# Completing a square for each off-diagonal term: one C–O π bond and one lone pair of maleic anhydride

Maleic anhydride (C₄H₂O₃, SMILES O=C1C=CC(=O)O1, with its heavy atoms numbered from the left). It lies in the yz plane. Bond lengths in Å: C5–O6 1.19. We keep 4 electrons in 3 localized RHF/6-31G orbitals, and freeze the other 46. Filled in the mean field: 1 = πx(C5–O6), 2 = p(O6). Empty: 3 = πx*(C5–O6).

H = Σ h_pq E_pq + ½ Σ (pq|rs) (E_pq E_rs − δ_qr E_ps), where E_pq = a†_p↑ a_q↑ + a†_p↓ a_q↓. It is defined by these rounded integrals, in units of 5 millihartree, with h_pq = h_qp and (pq|rs) = (qp|rs) = (rs|pq). Any others are zero.
h11 = −458, h22 = −486, h33 = −325, h13 = 78
(11|11) = 116, (11|22) = 116, (11|33) = 103, (22|22) = 148, (22|33) = 96, (33|33) = 109
(12|12) = 5, (13|13) = 31, (23|23) = 3
(11|13) = −19, (22|13) = −31, (33|13) = 2
(12|23) = −3

Proved bounds are rounded outwards, the gaps between them come from the printed numbers, and a number after “at most” is rounded up. Means, estimates and other approximate numbers below are rounded one at a time, so a list of them can miss its exact total in the last digit, and one that shows as zero may just be small. The bounds and gains that are used to compare choices come from unrounded coefficients, so a proof with rounded ones can differ from them. Choices that are combined are tuned again together, so their gains do not simply add.

The aim is to bound the lowest energy E with two up and two down electrons from below, by using the Cauchy–Schwarz inequality to trade every term that moves electrons for terms that only count them.

## A trial state

H is small enough to diagonalize numerically, so we use the ground state and its energy to choose a short trial state, allowing up to nine configurations and 30 determinants in all. For an upper bound, mix these configurations, where |↑2↓⟩ means a†_1↑ a†_2↑ a†_2↓ a†_3↓ acting on the vacuum, and so on:
φ1 = |220⟩
φ2 = |022⟩
φ3 = |↑2↓⟩ − |↓2↑⟩
The determinant |220⟩ has the energy −2·458 − 2·486 + 116 + 148 + 4·116 − 2·5 = −1170. By the Slater–Condon rules, the lower triangle of ⟨φi|H + 1170|φj⟩ is
φ1: 0
φ2: 31, 183
φ3: 0, 42, 226
Take ψ = 100 φ1 − 17 φ2 + 3 φ3. Then ⟨ψ|H + 1170|ψ⟩ = −54763 and ⟨ψ|ψ⟩ = 10307, so E ≤ −1170 − 54763/10307 ≤ −1175.31.

## The terms to pay for

Write a1 = a_1↑ and b1 = a_1↓, x1 = a1†a1 and y1 = b1†b1 for their occupations, x1′ = 1 − x1, and so on. Let D be the part of H that is diagonal in these occupations. The ground state can be taken even or odd under reversing all spins. Then a term and its mirror image have the same mean, so we add their coefficients, and we average over each determinant and its mirror image. Measured from −1170, D has the values
|220⟩ 0, |2↑↓⟩ 57, |↑2↓⟩ 82, |↑↓2⟩ 165, |202⟩ 179, |022⟩ 183

The amplitude of a single hop can depend on the other occupations. Wherever the hop can act, we can rewrite it by using x + x′ = 1 and the fixed numbers of electrons: the x′ add up to 1 and the y′ add up to 1. We choose the form whose pieces will be cheapest, which usually means factors that are rarely 1 in ψ:
a3†a1: 156 − 38 y1 − 56 x2 − 62 y2 + 4 y3 becomes 42 y1′ + 66 y2′

The rest of H is then Σ t (X + X†), with these terms.

| term | X | t | 2t ⟨X⟩ in ψ |
| --- | --- | --- | --- |
| 1 | a1†b2†b1a2 | 5 | 0.00 |
| 2 | a1†b3†b2a2 | −6 | 0.00 |
| 3 | a1†b3†b1a3 | 31 | 0.05 |
| 4 | a2†b2†b1a1 | 5 | 0.00 |
| 5 | a2†b3†b2a1 | −6 | 0.00 |
| 6 | a2†b3†b2a3 | 3 | 0.00 |
| 7 | a3†b3†b1a1 | 31 | −10.23 |
| 8 | a3†b3†b2a2 | 3 | 0.00 |
| 9 | y1′a3†a1 | 42 | −0.42 |
| 10 | y2′a3†a1 | 66 | 0.00 |

## Choosing how to factor each term

If X = ±A†B, and α and β are positive with αβ ≥ t², then
α A†A + β B†B + t (X + X†) = (αA ± tB)†(αA ± tB)/α + (β − t²/α) B†B ≥ 0.
So the term can be traded for −α A†A − β B†B, which is diagonal. In a state where these two have the means p and q, the best ratio is α/β = q/p, and the trade costs 2|t| √(pq). We want the factoring with the smallest pq, among those with at most two fermion operators in each factor. To estimate p and q, use ψ, adding 0.001 to the probability of every determinant, without normalizing again, so that none is free.

Term 2, a1†b3†b2a2:
(b3a1)†(b2a2): ⟨x1y3⟩ ≈ 0.0049 and ⟨x2y2⟩ ≈ 1.0040, which costs about 0.84
−(b2†a1)†(b3†a2): ⟨x1y2′⟩ ≈ 0.002 and ⟨x2y3′⟩ ≈ 0.973, which costs about 0.53
(a2†a1)†(b3†b2): ⟨x1x2′⟩ ≈ 0.003 and ⟨y2y3′⟩ ≈ 0.974, which costs about 0.65
(b2†b3)†(a1†a2): ⟨y2′y3⟩ ≈ 0.003 and ⟨x1′x2⟩ ≈ 0.032, which costs about 0.12
−(a2†b3)†(a1†b2): ⟨x2′y3⟩ ≈ 0.002 and ⟨x1′y2⟩ ≈ 0.031, which costs about 0.09
(a2†b2†)†(a1†b3†): ⟨x2′y2′⟩ ≈ 0.001 and ⟨x1′y3′⟩ ≈ 0.002, which costs about 0.02
Take (a2†b2†)†(a1†b3†).

Term 7, a3†b3†b1a1:
(b3a3)†(b1a1): ⟨x3y3⟩ ≈ 0.032 and ⟨x1y1⟩ ≈ 0.974, which costs about 10.95
−(b1†a3)†(b3†a1): ⟨x3y1′⟩ ≈ 0.03004 and ⟨x1y3′⟩ ≈ 0.97221, which costs about 10.60
(a1†a3)†(b3†b1): ⟨x1′x3⟩ ≈ 0.0319 and ⟨y1y3′⟩ ≈ 0.9741, which costs about 10.93
(b1†b3)†(a3†a1): ⟨y1′y3⟩ ≈ 0.0319 and ⟨x1x3′⟩ ≈ 0.9741, which costs about 10.93
−(a1†b3)†(a3†b1): ⟨x1′y3⟩ ≈ 0.03004 and ⟨x3′y1⟩ ≈ 0.97221, which costs about 10.60
(a1†b1†)†(a3†b3†): ⟨x1′y1′⟩ ≈ 0.0290 and ⟨x3′y3′⟩ ≈ 0.9712, which costs about 10.41
Take (a1†b1†)†(a3†b3†).

Term 9, y1′a3†a1:
(b1†a3)†(b1†a1): ⟨x3y1′⟩ ≈ 0.0300 and ⟨x1y1′⟩ ≈ 0.0029, which costs about 0.78
−(a1†b1†)†(a3†b1†): ⟨x1′y1′⟩ ≈ 0.0290 and ⟨x3′y1′⟩ ≈ 0.0019, which costs about 0.62
(y1′)†(a3†a1): ⟨y1′⟩ ≈ 0.0319 and ⟨x1x3′⟩ ≈ 0.9741, which costs about 14.81
(a1†a3)†(y1′): ⟨x1′x3⟩ ≈ 0.0319 and ⟨y1′⟩ ≈ 0.0319, which costs about 2.68
Take −(a1†b1†)†(a3†b1†).

Term 10, y2′a3†a1:
(b2†a3)†(b2†a1): ⟨x3y2′⟩ ≈ 0.002 and ⟨x1y2′⟩ ≈ 0.002, which costs about 0.26
−(a1†b2†)†(a3†b2†): ⟨x1′y2′⟩ ≈ 0.001 and ⟨x3′y2′⟩ ≈ 0.001, which costs about 0.13
(y2′)†(a3†a1): ⟨y2′⟩ ≈ 0.003 and ⟨x1x3′⟩ ≈ 0.974, which costs about 7.14
(a1†a3)†(y2′): ⟨x1′x3⟩ ≈ 0.032 and ⟨y2′⟩ ≈ 0.003, which costs about 1.29
Take −(a1†b2†)†(a3†b2†).

## Balancing the squares

Factor the other terms by the same rule. The bound will be the lowest value of what is left of D, so no determinant may be lowered too far. Each proof is tuned with a small margin for rounding and a slight preference for small α and β, which can lower its bound a little. With the ratios that suit ψ, |↑2↓⟩ would be left at about −33.9. Shifting the ratios numerically, to make the lowest value as high as possible, gives these.

| term | t | X | α A†A | β B†B | slack in ψ |
| --- | --- | --- | --- | --- | --- |
| 1 | 5 | (a2†b1†)†(a1†b2†) | 5 x2′y1′ | 5 x1′y2′ | 0.00 |
| 2 | −6 | (a2†b2†)†(a1†b3†) | 17.5 x2′y2′ | 2.06 x1′y3′ | 0.00 |
| 3 | 31 | (a3†b1†)†(a1†b3†) | 31 x3′y1′ | 31 x1′y3′ | 0.11 |
| 4 | 5 | (a1†b1†)†(a2†b2†) | 0.66 x1′y1′ | 38 x2′y2′ | 0.02 |
| 5 | −6 | (a1†b2†)†(a2†b3†) | 6 x1′y2′ | 6 x2′y3′ | 0.00 |
| 6 | 3 | (a3†b2†)†(a2†b3†) | 3 x3′y2′ | 3 x2′y3′ | 0.00 |
| 7 | 31 | (a1†b1†)†(a3†b3†) | 171 x1′y1′ | 5.62 x3′y3′ | 0.02 |
| 8 | 3 | (a2†b2†)†(a3†b3†) | 128 x2′y2′ | 0.08 x3′y3′ | 0.08 |
| 9 | 42 | −(a1†b1†)†(a3†b1†) | 16.04 x1′y1′ | 110 x3′y1′ | 0.13 |
| 10 | 66 | −(a1†b2†)†(a3†b2†) | 66 x1′y2′ | 66 x3′y2′ | 0.00 |

What is left of D is
|220⟩ −5.7, |2↑↓⟩ 18, |↑2↓⟩ −5.03, |↑↓2⟩ 124, |202⟩ −4.5, |022⟩ −4.7
Its lowest value gives E ≥ −1170 − 5.7 = −1175.7. That is at most 0.39 below the upper bound. The slacks in the table account for 0.36, and determinants that are left above the lowest for 0.03.

## Looking for better squares

No ratios can do much better with these squares, because they can't rule out a mixture of determinants with about these probabilities, each including its mirror image, in which the terms lower the energy by as much as the squares allow:
|220⟩ 0.959, |↑2↓⟩ 0.0089, |202⟩ 0.00052, |022⟩ 0.031
These are rounded, and any under 0.000001 are left out, so they may not add up to exactly 1.

A new square can help only if it rules that mixture out.
- Another factoring can help only if its pq is smaller for the mixture.
- Putting 1 = a†a + aa† between A† and B, for any spin orbital, gives factors with one more fermion operator, which lower fewer determinants.
- A square of two products lets its term lower the energy, whatever its sign in ψ. If the term doesn't really lower the energy, add a third product that cancels the other two on ψ. Its cross terms change other terms' coefficients.

For each term, we scan all the other factorings, and all the ways to insert 1 just once in its present factoring, to find which cost least for the mixture. We also scan the terms' factors for a third product that cancels well. The candidates are the most promising few of each kind, judged by their costs and by the terms' signs in ψ.

With the best unrounded ratios, the squares so far give about −1175.65. Here are the candidates that the scan picks, with costs from the unrounded probabilities, and each with the rise from that when all the ratios are balanced again (computed, not proved).
1. Factor some of term 1 as −(b1†a1)†(b2†a2). Its cost for the mixture goes from 0.00 to 0.00. Rise: 0.00.
2. Square a2†b2† − a1†b3† + 0.18 a1†b1† for term 2. That term's full cost for the mixture is 0.02, and it contributes 0.00 in ψ. Rise: 0.01.
3. Factor some of term 3 as −(b1†a1)†(b3†a3). Its cost for the mixture goes from 0.27 to 0.27. Rise: 0.00.
4. Square a3†b1† + a1†b3† − 0.35 a1†b1† for term 3. That term's full cost for the mixture is 0.27, and it contributes 0.05 in ψ. Rise: 0.25.
5. Square a1†b1† + a2†b2† + 0.17 a3†b3† for term 4. That term's full cost for the mixture is 0.04, and it contributes 0.00 in ψ. Rise: 0.06.
We add them in turn, largest rise first, and keep up to four that each gain more than 0.03 plus 6% of the gap to the upper bound, both alone and on top of those already kept. If together they close less than 15% of that gap, we keep none.
Take candidates 4 and 5, for a bound of about −1175.34.

We scan again, and try three candidates, but none raises the bound by as much as 0.01 (computed, not proved).

## The improved proof

With |A|² = A†A, subtract
52.5|a3†b1† + a1†b3† − 0.35 a1†b1†|², which takes 52.5 x3′y1′ + 52.5 x1′y3′ + 6.43125 x1′y1′ from D
5|a1†b1† + a2†b2† + 0.17 a3†b3†|², which takes 5 x1′y1′ + 5 x2′y2′ + 0.1445 x3′y3′ from D
That leaves t = −21.5 for term 3, t = 0 for term 4, t = 30.15 for term 7, t = 2.15 for term 8 and t = 5.25 for term 9.

| term | t | X | α A†A | β B†B | slack in ψ |
| --- | --- | --- | --- | --- | --- |
| 1 | 5 | (a2†b1†)†(a1†b2†) | 5 x2′y1′ | 5 x1′y2′ | 0.00 |
| 2 | −6 | (a2†b2†)†(a1†b3†) | 16.9 x2′y2′ | 2.14 x1′y3′ | 0.00 |
| 3 | −21.5 | (a3†b1†)†(a1†b3†) | 21.5 x3′y1′ | 21.5 x1′y3′ | 0.00 |
| 5 | −6 | (a1†b2†)†(a2†b3†) | 6 x1′y2′ | 6 x2′y3′ | 0.00 |
| 6 | 3 | (a3†b2†)†(a2†b3†) | 3 x3′y2′ | 3 x2′y3′ | 0.00 |
| 7 | 30.15 | (a1†b1†)†(a3†b3†) | 175 x1′y1′ | 5.2 x3′y3′ | 0.01 |
| 8 | 2.15 | (a2†b2†)†(a3†b3†) | 161 x2′y2′ | 0.03 x3′y3′ | 0.03 |
| 9 | 5.25 | −(a1†b1†)†(a3†b1†) | 1.15 x1′y1′ | 24 x3′y1′ | 0.00 |
| 10 | 66 | −(a1†b2†)†(a3†b2†) | 66 x1′y2′ | 66 x3′y2′ | 0.00 |

What is left of D is
|220⟩ −5.3745, |2↑↓⟩ 18, |↑2↓⟩ −5.07, |↑↓2⟩ 124, |202⟩ −3.9, |022⟩ −4.58125
Its lowest value gives E ≥ −1170 − 5.3745 = −1175.3745. That is at most 0.07 below the upper bound. The slacks in the table account for 0.04, the squares of three products for 0.00, and determinants that are left above the lowest for 0.02. Rounding accounts for the remaining 0.01.

## Result

So, rounding outwards, −1175.38 ≤ E ≤ −1175.31 is proved for this Hamiltonian. The window is 0.07 wide (about 0.35 millihartree), against the 5.31 by which the upper bound lies below the lowest determinant. Diagonalizing in floating point gives E ≈ −1175.34, which isn't part of the proof.

# The same method for one Cr–O σ bond and two lone pairs of CrO₄²⁻

CrO₄²⁻, tetrahedral at the metal. Bond lengths in Å: Cr–O2 1.65. We keep 6 electrons in 4 localized RHF/def2-SVP orbitals, and freeze the other 52. Filled in the mean field: 1 = σ(Cr–O2), 2 = p(O2), 3 = p′(O2). Empty: 4 = σ*(Cr–O2). Only the repulsion integrals that round to at least 30 millihartree in size are kept, and the mean field of the others is included in h.

H = Σ h_pq E_pq + ½ Σ (pq|rs) (E_pq E_rs − δ_qr E_ps), where E_pq = a†_p↑ a_q↑ + a†_p↓ a_q↓. It is defined by these rounded integrals, in units of 10 millihartree, with h_pq = h_qp and (pq|rs) = (qp|rs) = (rs|pq). Any others are zero.
h11 = −329, h22 = −302, h33 = −302, h44 = −192, h14 = 60
(11|11) = 71, (11|22) = 58, (11|33) = 58, (11|44) = 51, (22|22) = 66, (22|33) = 60, (22|44) = 40, (33|33) = 66, (33|44) = 40, (44|44) = 53
(12|12) = 4, (13|13) = 4, (14|14) = 14, (23|23) = 3
(11|14) = −9, (22|14) = −13, (33|14) = −13, (44|14) = 6

The aim is to bound the lowest energy E with three up and three down electrons from below, by using the Cauchy–Schwarz inequality to trade every term that moves electrons for terms that only count them.

## A trial state

H is small enough to diagonalize numerically, so we use the ground state and its energy to choose a short trial state, allowing up to nine configurations and 30 determinants in all. For an upper bound, mix these configurations, where |↑22↓⟩ means a†_1↑ a†_2↑ a†_2↓ a†_3↑ a†_3↓ a†_4↓ acting on the vacuum, and so on:
φ1 = |2220⟩
φ2 = |0222⟩
φ3 = |↑22↓⟩ − |↓22↑⟩
The determinant |2220⟩ has the energy −2·329 − 2·302 − 2·302 + 71 + 66 + 66 + 4·58 + 4·58 + 4·60 − 2·4 − 2·4 − 2·3 = −981. By the Slater–Condon rules, the lower triangle of ⟨φi|H + 981|φj⟩ is
φ1: 0
φ2: 14, 128
φ3: −2, 28, 134
Take ψ = 50 φ1 − 6 φ2 + 2 φ3. Then ⟨ψ|H + 981|ψ⟩ = −4328 and ⟨ψ|ψ⟩ = 2544, so E ≤ −981 − 4328/2544 ≤ −982.70.

## The terms to pay for

The ground state can be taken even or odd under reversing all spins. Then a term and its mirror image have the same mean, so we add their coefficients, and we average over each determinant and its mirror image. Measured from −981, D has the values
|2220⟩ 0, |22↑↓⟩ 23, |2↑2↓⟩ 23, |↑22↓⟩ 53, |2↑↓2⟩ 79, |2202⟩ 85, |2022⟩ 85, |↑2↓2⟩ 96, |↑↓22⟩ 96, |0222⟩ 128

The amplitude of a single hop can depend on the other occupations. Wherever the hop can act, we can rewrite it by using x + x′ = 1 and the fixed numbers of electrons: the x′ add up to 1 and the y′ add up to 1. We choose the form whose pieces will be cheapest, which usually means factors that are rarely 1 in ψ:
a4†a1: 120 − 18 y1 − 26 x2 − 26 y2 − 26 x3 − 26 y3 + 12 y4 becomes 28 y1′ + 36 y2′ + 36 y3′ − 2 y4′

The rest of H is then Σ t (X + X†), with these terms.

| term | X | t | 2t ⟨X⟩ in ψ |
| --- | --- | --- | --- |
| 1 | a1†b2†b1a2 | 4 | 0.00 |
| 2 | a1†b3†b1a3 | 4 | 0.00 |
| 3 | a1†b4†b1a4 | 14 | 0.04 |
| 4 | a2†b2†b1a1 | 4 | 0.00 |
| 5 | a2†b3†b2a3 | 3 | 0.00 |
| 6 | a3†b3†b1a1 | 4 | 0.00 |
| 7 | a3†b3†b2a2 | 3 | 0.00 |
| 8 | a4†b4†b1a1 | 14 | −3.30 |
| 9 | y1′a4†a1 | 28 | −0.26 |
| 10 | y2′a4†a1 | 36 | 0.00 |
| 11 | y3′a4†a1 | 36 | 0.00 |
| 12 | y4′a4†a1 | −2 | −0.16 |

## Choosing how to factor each term

Term 8, a4†b4†b1a1:
(b4a4)†(b1a1): ⟨x4y4⟩ ≈ 0.02315 and ⟨x1y1⟩ ≈ 0.99170, which costs about 4.24
−(b1†a4)†(b4†a1): ⟨x4y1′⟩ ≈ 0.01715 and ⟨x1y4′⟩ ≈ 0.98570, which costs about 3.64
(a1†a4)†(b4†b1): ⟨x1′x4⟩ ≈ 0.0197 and ⟨y1y4′⟩ ≈ 0.9883, which costs about 3.91
(b1†b4)†(a4†a1): ⟨y1′y4⟩ ≈ 0.0197 and ⟨x1x4′⟩ ≈ 0.9883, which costs about 3.91
−(a1†b4)†(a4†b1): ⟨x1′y4⟩ ≈ 0.01715 and ⟨x4′y1⟩ ≈ 0.98570, which costs about 3.64
(a1†b1†)†(a4†b4†): ⟨x1′y1′⟩ ≈ 0.0152 and ⟨x4′y4′⟩ ≈ 0.9837, which costs about 3.42
Take (a1†b1†)†(a4†b4†).

Term 9, y1′a4†a1:
(b1†a4)†(b1†a1): ⟨x4y1′⟩ ≈ 0.0172 and ⟨x1y1′⟩ ≈ 0.0046, which costs about 0.50
−(a1†b1†)†(a4†b1†): ⟨x1′y1′⟩ ≈ 0.0152 and ⟨x4′y1′⟩ ≈ 0.0026, which costs about 0.35
(y1′)†(a4†a1): ⟨y1′⟩ ≈ 0.01972 and ⟨x1x4′⟩ ≈ 0.98828, which costs about 7.82
(a1†a4)†(y1′): ⟨x1′x4⟩ ≈ 0.0197 and ⟨y1′⟩ ≈ 0.0197, which costs about 1.10
Take −(a1†b1†)†(a4†b1†).

Term 10, y2′a4†a1:
(b2†a4)†(b2†a1): ⟨x4y2′⟩ ≈ 0.003 and ⟨x1y2′⟩ ≈ 0.003, which costs about 0.22
−(a1†b2†)†(a4†b2†): ⟨x1′y2′⟩ ≈ 0.001 and ⟨x4′y2′⟩ ≈ 0.001, which costs about 0.07
(y2′)†(a4†a1): ⟨y2′⟩ ≈ 0.004 and ⟨x1x4′⟩ ≈ 0.988, which costs about 4.53
(a1†a4)†(y2′): ⟨x1′x4⟩ ≈ 0.020 and ⟨y2′⟩ ≈ 0.004, which costs about 0.64
Take −(a1†b2†)†(a4†b2†).

Term 12, y4′a4†a1:
(b4†a4)†(b4†a1): ⟨x4y4′⟩ ≈ 0.0046 and ⟨x1y4′⟩ ≈ 0.9857, which costs about 0.27
−(a1†b4†)†(a4†b4†): ⟨x1′y4′⟩ ≈ 0.0026 and ⟨x4′y4′⟩ ≈ 0.9837, which costs about 0.20
(y4′)†(a4†a1): ⟨y4′⟩ ≈ 0.988 and ⟨x1x4′⟩ ≈ 0.988, which costs about 3.95
(a1†a4)†(y4′): ⟨x1′x4⟩ ≈ 0.020 and ⟨y4′⟩ ≈ 0.988, which costs about 0.56
Take −(a1†b4†)†(a4†b4†).

## Balancing the squares

Factor the other terms by the same rule. With the ratios that suit ψ, |↑22↓⟩ would be left at about −14.5. Shifting the ratios numerically, to make the lowest value as high as possible, gives these.

| term | t | X | α A†A | β B†B | slack in ψ |
| --- | --- | --- | --- | --- | --- |
| 1 | 4 | (a2†b1†)†(a1†b2†) | 4 x2′y1′ | 4 x1′y2′ | 0.00 |
| 2 | 4 | (a3†b1†)†(a1†b3†) | 4 x3′y1′ | 4 x1′y3′ | 0.00 |
| 3 | 14 | (a4†b1†)†(a1†b4†) | 14 x4′y1′ | 14 x1′y4′ | 0.09 |
| 4 | 4 | (a1†b1†)†(a2†b2†) | 0.34 x1′y1′ | 48 x2′y2′ | 0.00 |
| 5 | 3 | (a3†b2†)†(a2†b3†) | 3 x3′y2′ | 3 x2′y3′ | 0.00 |
| 6 | 4 | (a1†b1†)†(a3†b3†) | 0.34 x1′y1′ | 48 x3′y3′ | 0.00 |
| 7 | 3 | (a2†b2†)†(a3†b3†) | 3 x2′y2′ | 3 x3′y3′ | 0.00 |
| 8 | 14 | (a1†b1†)†(a4†b4†) | 113 x1′y1′ | 1.74 x4′y4′ | 0.01 |
| 9 | 28 | −(a1†b1†)†(a4†b1†) | 15.23 x1′y1′ | 51.5 x4′y1′ | 0.03 |
| 10 | 36 | −(a1†b2†)†(a4†b2†) | 36 x1′y2′ | 36 x4′y2′ | 0.00 |
| 11 | 36 | −(a1†b3†)†(a4†b3†) | 36 x1′y3′ | 36 x4′y3′ | 0.00 |
| 12 | −2 | −(a1†b4†)†(a4†b4†) | 29 x1′y4′ | 0.14 x4′y4′ | 0.03 |

What is left of D is
|2220⟩ −1.88, |22↑↓⟩ 5, |2↑2↓⟩ 5, |↑22↓⟩ −1.25, |2↑↓2⟩ 76, |2202⟩ 34, |2022⟩ 34, |↑2↓2⟩ 74, |↑↓22⟩ 74, |0222⟩ −0.91
Its lowest value gives E ≥ −981 − 1.88 = −982.88. That is at most 0.18 below the upper bound. The slacks in the table account for 0.16, and determinants that are left above the lowest for 0.02.

## Looking for better squares

No ratios can do much better with these squares, because they can't rule out a mixture of determinants with about these probabilities, each including its mirror image, in which the terms lower the energy by as much as the squares allow:
|2220⟩ 0.977, |↑22↓⟩ 0.0086, |2202⟩ 0.000033, |2022⟩ 0.000033, |0222⟩ 0.015
These are rounded, and any under 0.000001 are left out, so they may not add up to exactly 1.

With the best unrounded ratios, the squares so far give about −982.85. Here are the candidates that the scan picks, with costs from the unrounded probabilities, and each with the rise from that when all the ratios are balanced again (computed, not proved).
1. Factor some of term 1 as −(b1†a1)†(b2†a2). Its cost for the mixture goes from 0.00 to 0.00. Rise: 0.00.
2. Factor some of term 2 as −(b1†a1)†(b3†a3). Its cost for the mixture goes from 0.00 to 0.00. Rise: 0.00.
3. Square a4†b1† + a1†b4† − 0.67 a1†b1† for term 3. That term's full cost for the mixture is 0.12, and it contributes 0.04 in ψ. Rise: 0.14.
4. Square a1†b1† − a4†b1† − 2 a1†b4† for term 9. That term's full cost for the mixture is 0.45, and it contributes −0.26 in ψ. Rise: 0.14.
Take candidate 3, for a bound of about −982.71.

We scan again, and try three candidates, but none raises the bound by as much as 0.01 (computed, not proved).

## The improved proof

With |A|² = A†A, subtract
20.9|a4†b1† + a1†b4† − 0.67 a1†b1†|², which takes 20.9 x4′y1′ + 20.9 x1′y4′ + 9.38201 x1′y1′ from D
That leaves t = −6.9 for term 3 and t = −0.006 for term 9.

| term | t | X | α A†A | β B†B | slack in ψ |
| --- | --- | --- | --- | --- | --- |
| 1 | 4 | (a2†b1†)†(a1†b2†) | 4 x2′y1′ | 4 x1′y2′ | 0.00 |
| 2 | 4 | (a3†b1†)†(a1†b3†) | 4 x3′y1′ | 4 x1′y3′ | 0.00 |
| 3 | −6.9 | (a4†b1†)†(a1†b4†) | 6.9 x4′y1′ | 6.9 x1′y4′ | 0.00 |
| 4 | 4 | (a1†b1†)†(a2†b2†) | 0.35 x1′y1′ | 46 x2′y2′ | 0.00 |
| 5 | 3 | (a3†b2†)†(a2†b3†) | 3 x3′y2′ | 3 x2′y3′ | 0.00 |
| 6 | 4 | (a1†b1†)†(a3†b3†) | 0.35 x1′y1′ | 46 x3′y3′ | 0.00 |
| 7 | 3 | (a2†b2†)†(a3†b3†) | 3 x2′y2′ | 3 x3′y3′ | 0.00 |
| 8 | 14 | (a1†b1†)†(a4†b4†) | 119 x1′y1′ | 1.65 x4′y4′ | 0.00 |
| 9 | −0.006 | −(a1†b1†)†(a4†b1†) | 0.01 x1′y1′ | 0.01 x4′y1′ | 0.00 |
| 10 | 36 | −(a1†b2†)†(a4†b2†) | 36 x1′y2′ | 36 x4′y2′ | 0.00 |
| 11 | 36 | −(a1†b3†)†(a4†b3†) | 36 x1′y3′ | 36 x4′y3′ | 0.00 |
| 12 | −2 | −(a1†b4†)†(a4†b4†) | 53 x1′y4′ | 0.08 x4′y4′ | 0.00 |

What is left of D is
|2220⟩ −1.73, |22↑↓⟩ 5, |2↑2↓⟩ 5, |↑22↓⟩ −1.305, |2↑↓2⟩ 76, |2202⟩ 36, |2022⟩ 36, |↑2↓2⟩ 74, |↑↓22⟩ 74, |0222⟩ −1.09201
Its lowest value gives E ≥ −981 − 1.73 = −982.73. That is at most 0.03 below the upper bound. The slacks in the table account for 0.00, the squares of three products for 0.00, and determinants that are left above the lowest for 0.01. Rounding accounts for the remaining 0.02.

## Result

So −982.73 ≤ E ≤ −982.70 is proved for this Hamiltonian. The window is 0.03 wide (about 0.30 millihartree), against the 1.7 by which the upper bound lies below the lowest determinant. Diagonalizing in floating point gives E ≈ −982.71, which isn't part of the proof.

# The same method for one S–F σ bond and two lone pairs of sulfur difluoride

Sulfur difluoride (F₂S, SMILES FSF, with its heavy atoms numbered from the left). Bond lengths in Å: F1–S 1.63. We keep 6 electrons in 4 localized RHF/6-31G orbitals, and freeze the other 28. Filled in the mean field: 1 = σ(F1–S), 2 = s(S), 3 = p(S). Empty: 4 = σ*(F1–S). Only the repulsion integrals that round to at least 40 millihartree in size are kept, and the mean field of the others is included in h.

H = Σ h_pq E_pq + ½ Σ (pq|rs) (E_pq E_rs − δ_qr E_ps), where E_pq = a†_p↑ a_q↑ + a†_p↓ a_q↓. It is defined by these rounded integrals, in units of 10 millihartree, with h_pq = h_qp and (pq|rs) = (qp|rs) = (rs|pq). Any others are zero.
h11 = −329, h22 = −303, h33 = −260, h44 = −242, h12 = −18, h14 = 13, h24 = 16
(11|11) = 80, (11|22) = 36, (11|33) = 37, (11|44) = 57, (22|22) = 58, (22|33) = 49, (22|44) = 42, (33|33) = 50, (33|44) = 40, (44|44) = 49
(14|14) = 16, (23|23) = 10, (24|24) = 6
(11|14) = 16, (11|24) = −8, (22|14) = −8, (33|14) = −7, (44|14) = 5

The aim is to bound the lowest energy E with three up and three down electrons from below, by using the Cauchy–Schwarz inequality to trade every term that moves electrons for terms that only count them.

## A trial state

H is small enough to diagonalize numerically, so we use the ground state and its energy to choose a short trial state, allowing up to nine configurations and 30 determinants in all. For an upper bound, mix these configurations, where |↑↓22⟩ means a†_1↑ a†_2↓ a†_3↑ a†_3↓ a†_4↑ a†_4↓ acting on the vacuum, and so on:
φ1 = |2220⟩
φ2 = |0222⟩
φ3 = |2022⟩
φ4 = |↑↓22⟩ − |↓↑22⟩
The determinant |2220⟩ has the energy −2·329 − 2·303 − 2·260 + 80 + 58 + 50 + 4·36 + 4·37 + 4·49 − 2·10 = −1128. By the Slater–Condon rules, the lower triangle of ⟨φi|H + 1128|φj⟩ is
φ1: 0
φ2: 16, 167
φ3: 6, 0, 149
φ4: 0, −36, −36, 250
Take ψ = 50 φ1 − 5 φ2 − 2 φ3 − φ4. Then ⟨ψ|H + 1128|ψ⟩ = −4683 and ⟨ψ|ψ⟩ = 2531, so E ≤ −1128 − 4683/2531 ≤ −1129.85.

## The terms to pay for

The ground state can be taken even or odd under reversing all spins. Then a term and its mirror image have the same mean, so we add their coefficients, and we average over each determinant and its mirror image. Measured from −1128, D has the values
|2220⟩ 0, |22↑↓⟩ 22, |2↑2↓⟩ 63, |2202⟩ 63, |↑22↓⟩ 76, |↑2↓2⟩ 87, |2↑↓2⟩ 101, |↑↓22⟩ 125, |2022⟩ 149, |0222⟩ 167

The amplitude of a single hop can depend on the other occupations. Wherever the hop can act, we can rewrite it by using x + x′ = 1 and the fixed numbers of electrons: the x′ add up to 1 and the y′ add up to 1. We choose the form whose pieces will be cheapest, which usually means factors that are rarely 1 in ψ:
a2†a1: −36 becomes −36 y1′ − 36 y2′ − 36 y3′ − 36 y4′
a4†a1: 26 + 32 y1 − 16 x2 − 16 y2 − 14 x3 − 14 y3 + 10 y4 becomes −24 y1′ + 24 y2′ + 22 y3′ − 2 y4′
a4†a2: 32 − 16 x1 − 16 y1 becomes 16 y1′

The rest of H is then Σ t (X + X†), with these terms.

| term | X | t | 2t ⟨X⟩ in ψ |
| --- | --- | --- | --- |
| 1 | a1†b4†b1a4 | 16 | 0.00 |
| 2 | a2†b3†b2a3 | 10 | 0.00 |
| 3 | a2†b4†b2a4 | 6 | 0.00 |
| 4 | a3†b3†b2a2 | 10 | 0.00 |
| 5 | a4†b4†b1a1 | 16 | −3.16 |
| 6 | a4†b4†b2a2 | 6 | −0.47 |
| 7 | y1′a2†a1 | −36 | −0.14 |
| 8 | y2′a2†a1 | −36 | −0.06 |
| 9 | y3′a2†a1 | −36 | 0.00 |
| 10 | y4′a2†a1 | −36 | 0.00 |
| 11 | y1′a4†a1 | −24 | 0.00 |
| 12 | y2′a4†a1 | 24 | 0.00 |
| 13 | y3′a4†a1 | 22 | 0.00 |
| 14 | y4′a4†a1 | −2 | 0.00 |
| 15 | y1′a4†a2 | 16 | 0.00 |

## Choosing how to factor each term

Term 5, a4†b4†b1a1:
(b4a4)†(b1a1): ⟨x4y4⟩ ≈ 0.0212 and ⟨x1y1⟩ ≈ 0.9983, which costs about 4.66
−(b1†a4)†(b4†a1): ⟨x4y1′⟩ ≈ 0.0133 and ⟨x1y4′⟩ ≈ 0.9908, which costs about 3.67
(a1†a4)†(b4†b1): ⟨x1′x4⟩ ≈ 0.0143 and ⟨y1y4′⟩ ≈ 0.9918, which costs about 3.81
(b1†b4)†(a4†a1): ⟨y1′y4⟩ ≈ 0.0143 and ⟨x1x4′⟩ ≈ 0.9918, which costs about 3.81
−(a1†b4)†(a4†b1): ⟨x1′y4⟩ ≈ 0.0133 and ⟨x4′y1⟩ ≈ 0.9908, which costs about 3.67
(a1†b1†)†(a4†b4†): ⟨x1′y1′⟩ ≈ 0.0109 and ⟨x4′y4′⟩ ≈ 0.9888, which costs about 3.32
Take (a1†b1†)†(a4†b4†).

Term 7, y1′a2†a1:
(b1†a2)†(b1†a1): ⟨x2y1′⟩ ≈ 0.0129 and ⟨x1y1′⟩ ≈ 0.0034, which costs about 0.48
−(a1†b1†)†(a2†b1†): ⟨x1′y1′⟩ ≈ 0.0109 and ⟨x2′y1′⟩ ≈ 0.0014, which costs about 0.28
(y1′)†(a2†a1): ⟨y1′⟩ ≈ 0.014 and ⟨x1x2′⟩ ≈ 0.006, which costs about 0.66
(a1†a2)†(y1′): ⟨x1′x2⟩ ≈ 0.0143 and ⟨y1′⟩ ≈ 0.0143, which costs about 1.03
Take −(a1†b1†)†(a2†b1†).

Term 9, y3′a2†a1:
(b3†a2)†(b3†a1): ⟨x2y3′⟩ ≈ 0.003 and ⟨x1y3′⟩ ≈ 0.003, which costs about 0.22
−(a1†b3†)†(a2†b3†): ⟨x1′y3′⟩ ≈ 0.001 and ⟨x2′y3′⟩ ≈ 0.001, which costs about 0.07
(y3′)†(a2†a1): ⟨y3′⟩ ≈ 0.004 and ⟨x1x2′⟩ ≈ 0.006, which costs about 0.35
(a1†a2)†(y3′): ⟨x1′x2⟩ ≈ 0.014 and ⟨y3′⟩ ≈ 0.004, which costs about 0.54
Take −(a1†b3†)†(a2†b3†).

## Balancing the squares

Factor the other terms by the same rule. With the ratios that suit ψ, |↑22↓⟩ would be left at about −38.5. Shifting the ratios numerically, to make the lowest value as high as possible, gives these.

| term | t | X | α A†A | β B†B | slack in ψ |
| --- | --- | --- | --- | --- | --- |
| 1 | 16 | (a4†b1†)†(a1†b4†) | 16 x4′y1′ | 16 x1′y4′ | 0.00 |
| 2 | 10 | (a3†b2†)†(a2†b3†) | 10 x3′y2′ | 10 x2′y3′ | 0.00 |
| 3 | 6 | (a4†b2†)†(a2†b4†) | 6 x4′y2′ | 6 x2′y4′ | 0.00 |
| 4 | 10 | (a2†b2†)†(a3†b3†) | 2.16 x2′y2′ | 46.4 x3′y3′ | 0.00 |
| 5 | 16 | (a1†b1†)†(a4†b4†) | 149 x1′y1′ | 1.72 x4′y4′ | 0.01 |
| 6 | 6 | (a2†b2†)†(a4†b4†) | 128 x2′y2′ | 0.29 x4′y4′ | 0.01 |
| 7 | −36 | −(a1†b1†)†(a2†b1†) | 9 x1′y1′ | 144 x2′y1′ | 0.00 |
| 8 | −36 | −(a1†b2†)†(a2†b2†) | 63.3 x1′y2′ | 20.48 x2′y2′ | 0.00 |
| 9 | −36 | −(a1†b3†)†(a2†b3†) | 36 x1′y3′ | 36 x2′y3′ | 0.00 |
| 10 | −36 | −(a1†b4†)†(a2†b4†) | 15.25 x1′y4′ | 85 x2′y4′ | 0.00 |
| 11 | −24 | −(a1†b1†)†(a4†b1†) | 10.33 x1′y1′ | 55.8 x4′y1′ | 0.10 |
| 12 | 24 | −(a1†b2†)†(a4†b2†) | 17.62 x1′y2′ | 32.7 x4′y2′ | 0.01 |
| 13 | 22 | −(a1†b3†)†(a4†b3†) | 22 x1′y3′ | 22 x4′y3′ | 0.00 |
| 14 | −2 | −(a1†b4†)†(a4†b4†) | 43 x1′y4′ | 0.1 x4′y4′ | 0.10 |
| 15 | 16 | −(a2†b1†)†(a4†b1†) | 27.6 x2′y1′ | 9.28 x4′y1′ | 0.01 |

What is left of D is
|2220⟩ −2.11, |22↑↓⟩ 11, |2↑2↓⟩ −1.85, |2202⟩ 16.6, |↑22↓⟩ −1.665, |↑2↓2⟩ 58, |2↑↓2⟩ 73, |↑↓22⟩ −1.26, |2022⟩ −1.64, |0222⟩ −1.33
Its lowest value gives E ≥ −1128 − 2.11 = −1130.11. That is at most 0.26 below the upper bound. The slacks in the table account for 0.24, and determinants that are left above the lowest for 0.01. Rounding accounts for the remaining 0.01.

## Looking for better squares

No ratios can do much better with these squares, because they can't rule out a mixture of determinants with about these probabilities, each including its mirror image, in which the terms lower the energy by as much as the squares allow:
|2220⟩ 0.980, |2↑2↓⟩ 0.00073, |2202⟩ 0.000050, |↑22↓⟩ 0.0041, |↑↓22⟩ 0.0014, |2022⟩ 0.0021, |0222⟩ 0.011
These are rounded, and any under 0.000001 are left out, so they may not add up to exactly 1.

With the best unrounded ratios, the squares so far give about −1130.08. Here are the candidates that the scan picks, with costs from the unrounded probabilities, and each with the rise from that when all the ratios are balanced again (computed, not proved).
1. Factor some of term 2 as −(b2†a2)†(b3†a3). Its cost for the mixture goes from 0.00 to 0.00. Rise: 0.00.
2. Factor some of term 4 as −(b2†a3)†(b3†a2). Its cost for the mixture goes from 0.01 to 0.01. Rise: 0.00.
3. Square a1†b1† + a4†b1† + 0.1 a4†b4† for term 11. That term's full cost for the mixture is 0.23, and it contributes 0.00 in ψ. Rise: 0.21.
4. Square a2†b1† − a4†b1† + 0.2 a1†b1† for term 15. That term's full cost for the mixture is 0.04, and it contributes 0.00 in ψ. Rise: 0.00.
Take candidate 3, for a bound of about −1129.87.

We scan again, and try three candidates, but none raises the bound by as much as 0.01 (computed, not proved).

## The improved proof

With |A|² = A†A, subtract
24|a1†b1† + a4†b1† + 0.1 a4†b4†|², which takes 24 x1′y1′ + 24 x4′y1′ + 0.24 x4′y4′ from D
That leaves t = 13.6 for term 5, t = 0 for term 11 and t = 0.4 for term 14.

| term | t | X | α A†A | β B†B | slack in ψ |
| --- | --- | --- | --- | --- | --- |
| 1 | 16 | (a4†b1†)†(a1†b4†) | 16 x4′y1′ | 16 x1′y4′ | 0.00 |
| 2 | 10 | (a3†b2†)†(a2†b3†) | 10 x3′y2′ | 10 x2′y3′ | 0.00 |
| 3 | 6 | (a4†b2†)†(a2†b4†) | 6 x4′y2′ | 6 x2′y4′ | 0.00 |
| 4 | 10 | (a2†b2†)†(a3†b3†) | 2.2 x2′y2′ | 45.6 x3′y3′ | 0.00 |
| 5 | 13.6 | (a1†b1†)†(a4†b4†) | 136 x1′y1′ | 1.36 x4′y4′ | 0.00 |
| 6 | 6 | (a2†b2†)†(a4†b4†) | 130 x2′y2′ | 0.28 x4′y4′ | 0.01 |
| 7 | −36 | −(a1†b1†)†(a2†b1†) | 8.1 x1′y1′ | 160 x2′y1′ | 0.00 |
| 8 | −36 | −(a1†b2†)†(a2†b2†) | 73.7 x1′y2′ | 17.59 x2′y2′ | 0.00 |
| 9 | −36 | −(a1†b3†)†(a2†b3†) | 36 x1′y3′ | 36 x2′y3′ | 0.00 |
| 10 | −36 | −(a1†b4†)†(a2†b4†) | 32.16 x1′y4′ | 40.3 x2′y4′ | 0.00 |
| 12 | 24 | −(a1†b2†)†(a4†b2†) | 10.79 x1′y2′ | 53.4 x4′y2′ | 0.00 |
| 13 | 22 | −(a1†b3†)†(a4†b3†) | 22 x1′y3′ | 22 x4′y3′ | 0.00 |
| 14 | 0.4 | −(a1†b4†)†(a4†b4†) | 35 x1′y4′ | 0.01 x4′y4′ | 0.01 |
| 15 | 16 | −(a2†b1†)†(a4†b1†) | 8.08 x2′y1′ | 31.7 x4′y1′ | 0.00 |

What is left of D is
|2220⟩ −1.89, |22↑↓⟩ 11, |2↑2↓⟩ 10.15, |2202⟩ 17.4, |↑22↓⟩ −1.43, |↑2↓2⟩ 58, |2↑↓2⟩ 73, |↑↓22⟩ −1.285, |2022⟩ −0.79, |0222⟩ −1.1
Its lowest value gives E ≥ −1128 − 1.89 = −1129.89. That is at most 0.04 below the upper bound. The slacks in the table account for 0.02, the squares of three products for 0.00, and determinants that are left above the lowest for 0.01. Rounding accounts for the remaining 0.01.

## Result

So −1129.89 ≤ E ≤ −1129.85 is proved for this Hamiltonian. The window is 0.04 wide (about 0.40 millihartree), against the 1.85 by which the upper bound lies below the lowest determinant. Diagonalizing in floating point gives E ≈ −1129.86, which isn't part of the proof.